An exciton in a spherical nanocrystal

An electron (1) and a hole (2) have the mass ratio m₂/m₁ = 4. In excitonic units, without image forces, H = −0.4∇₁² − 0.1∇₂² − 1/r₁₂, in the continuum ball r < 1.5, with ψ = 0 at its wall. Enclose E, the lowest L = 0 level.

Bounds are rounded outwards (lower ones, floors and orbital energies down, and upper ones and Ritz values up). Gaps and differences come from the printed numbers.

With T₁ and T₂ the kinetic terms, 0.6T₁ + 0.03T₂ − 1/r₁₂ is hydrogen-like with 1/μ = 0.486, so it's at least −μ/2 ≥ −1.029. The rest, with 0.4T₁ and 0.97T₂, has independent particles. Their orbitals, bounded by local energies and named as in hydrogen, put floors under the first levels. The last column is an estimate from above, from the largest basis below.
level | orbitals | their energies | floor | Ritz value
1 | 1s 1s | 0.701, 0.425 | 0.097 | 0.808
2 | 2p 2p | 1.435, 0.870 | 1.276 | 2.197
3 | 1s 2s | 0.701, 1.701 | 1.373 | 3.153
4 | 2s 1s | 2.807, 0.425 | 2.203 | 4.363
5 | 3d 3d | 2.362, 1.432 | 2.765 | 4.980
Given a floor ρ under level 2, Temple's inequality is E ≥ ⟨H⟩ − variance/(ρ − ⟨H⟩) for ⟨H⟩ < ρ. Lehmann's method optimizes it, and can use any later floor that exceeds the previous level's Ritz value, as at level 2.

Let x₁, x₂ and x₁₂ be the distances in units of the radius. Trial functions are (1 − x₁)(1 − x₂) times a polynomial Q in them.
Q = 1 has, in the unit ball, ⟨−½∇₁²⟩ = 5, ⟨−½∇₂²⟩ = 5 and ⟨1/x₁₂⟩ = 25/14. In H these count 16/45, 4/45 and −2/3 times. So ⟨H⟩ ≈ 1.7778 + 0.4444 − 1.1905, and E ≤ 1.032. With variance 1.448, Temple subtracts 1.448/0.2443: E ≥ −4.90, which is weaker than level 1's floor.
Q = 3 + x₁ − 2x₁₂ has ⟨−½∇₁²⟩ = 3051/586, ⟨−½∇₂²⟩ = 1581/293 and ⟨1/x₁₂⟩ = 7130/3223. So ⟨H⟩ ≈ 1.85119 + 0.47964 − 1.47482, and E ≤ 0.857. With variance 0.6202, Temple subtracts 0.6202/0.4200: E ≥ −0.63, which is weaker than level 1's floor.
Q = −12 − 11x₁ − 5x₂ + 17x₁₂ + 3x₁² + 5x₁x₂ + 8x₂² + 4x₁x₁₂ − 5x₂x₁₂ − 6x₁₂² has ⟨−½∇₁²⟩ ≈ 5.36948, ⟨−½∇₂²⟩ ≈ 5.77189 and ⟨1/x₁₂⟩ ≈ 2.41405. So ⟨H⟩ ≈ 1.90915 + 0.51306 − 1.60937, and E ≤ 0.813. With variance 0.118955, Temple subtracts 0.118955/0.46316: E ≥ 0.556.

All Q up to a given degree, with gaps relative to ⟨1/r₁₂⟩ ≈ 1.62:
degree | functions | level whose floor is used | Lehmann lower | Ritz upper | relative gap | seconds, given the integrals
0 | 1 | 2 | −4.9 | 1.04 | 3.7 | 0.006
1 | 4 | 2 | −0.5 | 0.852 | 0.83 | 0.006
2 | 10 | 2 | 0.63 | 0.8124 | 0.11 | 0.007
3 | 20 | 2 | 0.782 | 0.80780 | 0.016 | 0.007
4 | 35 | 2 | 0.8042 | 0.807380 | 0.0020 | 0.008
5 | 56 | 2 | 0.80678 | 0.807346 | 3.5e-4 | 0.01
7 | 120 | 2 | 0.807278 | 0.807342 | 4.0e-5 | 0.02
9 | 220 | 2 | 0.807329 | 0.807341 | 7.4e-6 | 0.04
The first of these printed bounds to beat the floor 0.097 is at degree 2.

At degree 5, keeping only some powers of x₁₂, with the best Ritz value standing for E:
powers | functions | Lehmann | Ritz | E − Lehmann | Ritz − E
0 only | 21 | −1.4 | 0.95 | 2.2 | 0.14
0, 2, 4 | 34 | −0.8 | 0.839 | 1.6 | 0.032
0, 1 | 36 | 0.30 | 0.822 | 0.51 | 0.015

The best function's kinetic energies are 1.911 and 0.5182 (uncertified). First-order theory gives π²/4.5 − 1.78607/1.5 ≈ 1.003, which misses a correlation energy of 0.20. As the radius varies:
radius | lower | upper
0.9 | 3.92861 | 3.92862
1.2 | 1.75143 | 1.75144
1.5 | 0.80732 | 0.80735
1.8 | 0.32743 | 0.32746